Quantum energy of scalar vibrations on the stacked trellis lattice with two types of bond at T = 1/2

The infinite stacked trellis lattice has sites A and B in each cell (r₁,r₂,r₃). With a bare letter meaning cell 0, the bonds of type 1 are the translates of A–A(1,0,0), A–B, A–B(−1,0,0), A–B(0,−1,0) and B–B(1,0,0); those of type 2 are the translates of A–A(0,0,1) and B–B(0,0,1). Each site has one displacement u, with mass 1. Bonds have energy ½κ(u − u′)², with κ = 2 on type 1 and 1 on type 2. With ħ and Boltzmann's constant 1, bound W, the excess of the quantum over the classical mean energy per mode.

Bounds are rounded outwards (lower ones down, upper ones up), and the gaps between them come from the printed numbers.

W is the mean of g = T(y coth y − 1), y = √x, over the eigenvalues x = ω² of D, the matrix of force constants. As a sum of 2Tx/(x + ν²) over Matsubara frequencies ν, g(x) has derivatives of alternating sign. The largest absolute row sum of D is 24, so x ≤ 24.

Summing the squares in a row of Dᵏ gives the diagonal of D²ᵏ.
D²: 12² + 5×2² + 2×1² = 166; D⁴: 166² + 48² + 2×44² + 2×40² + 2×24² + 4×8² + 16×4² + 2×1² = 38598.

For k = 0, 1, …, the moments mₖ = ⟨xᵏ⟩ begin 1, 12, 166, 2472, 38598, 623912, 10363996, 176057040. The means of (24 − x)xᵏ begin 12, 122, 1512, 20730, 302440, 4609892.

A Gauss, Radau or Lobatto rule replaces the spectrum by a few weighted nodes with the same moments up to order K, fixing none, one or both ends of x's range as nodes. The others are the roots of a polynomial that is orthogonal under the weight which vanishes at those ends. The rule integrates a Hermite interpolant of g, whose remainder has one sign, so rules with a node at 0 give lower bounds and the others upper bounds.
K = 1: Lobatto gives (1/2) g(0) + (1/2) g(24), so W ≥ 0.974.
   Gauss gives g(12), so W ≤ 1.236.
K = 2: Radau gives (11/83) g(0) + (72/83) g(83/6), so W ≥ 1.181.
   Radau gives (72/83) g(61/6) + (11/83) g(24) ≈ 0.9539 + 0.2584, so W ≤ 1.213.
K = 3: Lobatto gives (815/9072) g(0) + 0.8481 g(756/61) + (527/8496) g(24) ≈ 0 + 1.0714 + 0.1209, so W ≥ 1.1923.
   Gauss, from the roots of 11x² − 240x + 1054, gives 0.38673 g(6.0935) + 0.61327 g(15.725) ≈ 0.2909 + 0.9102, so W ≤ 1.2011.
K = 4: Radau, from the roots of 17x² − 426x + 2391, gives (101/2391) g(0) + 0.47890 g(8.4872) + 0.478861 g(16.5716) ≈ 0 + 0.46226 + 0.73582, so W ≥ 1.1980.
   Radau, from the roots of 815x² − 16074x + 60729, gives 0.29703 g(5.0935) + 0.68129 g(14.629) + 0.021684 g(24) ≈ 0.1941 + 0.9635 + 0.0423, so W ≤ 1.1999.
K = 5: Lobatto, from the roots of 60729x² − 1388480x + 6889095, gives 0.030827 g(0) + 0.38512 g(7.2790) + 0.572820 g(15.5845) + 0.011232 g(24) ≈ 0 + 0.33169 + 0.84510 + 0.02190, so W ≥ 1.19869.
   Gauss, from the roots of 3131x³ − 102500x² + 964893x − 2303548, gives 0.174473 g(3.63539) + 0.5184623 g(11.49306) + 0.30706444 g(17.608691) ≈ 0.086604 + 0.621598 + 0.491023, so W ≤ 1.19923.
K = 6: Radau, from the roots of 1151774x³ − 41683189x² + 454615764x − 1406795539, gives 0.01680 g(0) + 0.2362656 g(5.270505) + 0.5205486 g(12.76464) + 0.226388 g(18.1553) ≈ 0 + 0.158626 + 0.671092 + 0.369307, so W ≥ 1.19902.
   Radau, from the roots of 2548414x³ − 77276795x² + 664040724x − 1416589709, gives 0.14257 g(3.1979) + 0.44723 g(10.381) + 0.405687 g(16.7446) + 0.004511 g(24) ≈ 0.06353 + 0.49916 + 0.62766 + 0.00880, so W ≤ 1.19915.

Gaps are relative to the last row's midpoint, W ≈ 1.20, and K = 9 is skipped.
K | W ≥ | W ≤ | gap/W
6 | 1.19902 | 1.19915 | 0.011%
7 | 1.199060 | 1.199096 | 0.0030%
8 | 1.1990808 | 1.1990896 | 0.00073%
10 | 1.19908466 | 1.19908530 | 5.3×10⁻⁵%
These rules and 16 exact moments took 0.07 s. The Wigner–Kirkwood series begins 2 − 83/45 + 824/315 − 919/225 ≈ −1.313, with growing terms from the second on. Over a range of T, K = 8 gives:
T | W ≥ | W ≤
2 | 0.473508 | 0.473509
1 | 0.828469 | 0.828470
1/2 | 1.199080 | 1.199090
1/4 | 1.43844 | 1.43881
1/8 | 1.5622 | 1.5635

Taking diagonal elements on A alone, with moments 1, 12, 166, 2472, 38598, 623912, …, bounds its kinetic energy per coordinate: 0.84954233 ≤ ⟨p²/2m⟩ ≤ 0.84954265, where classically it is 1/4.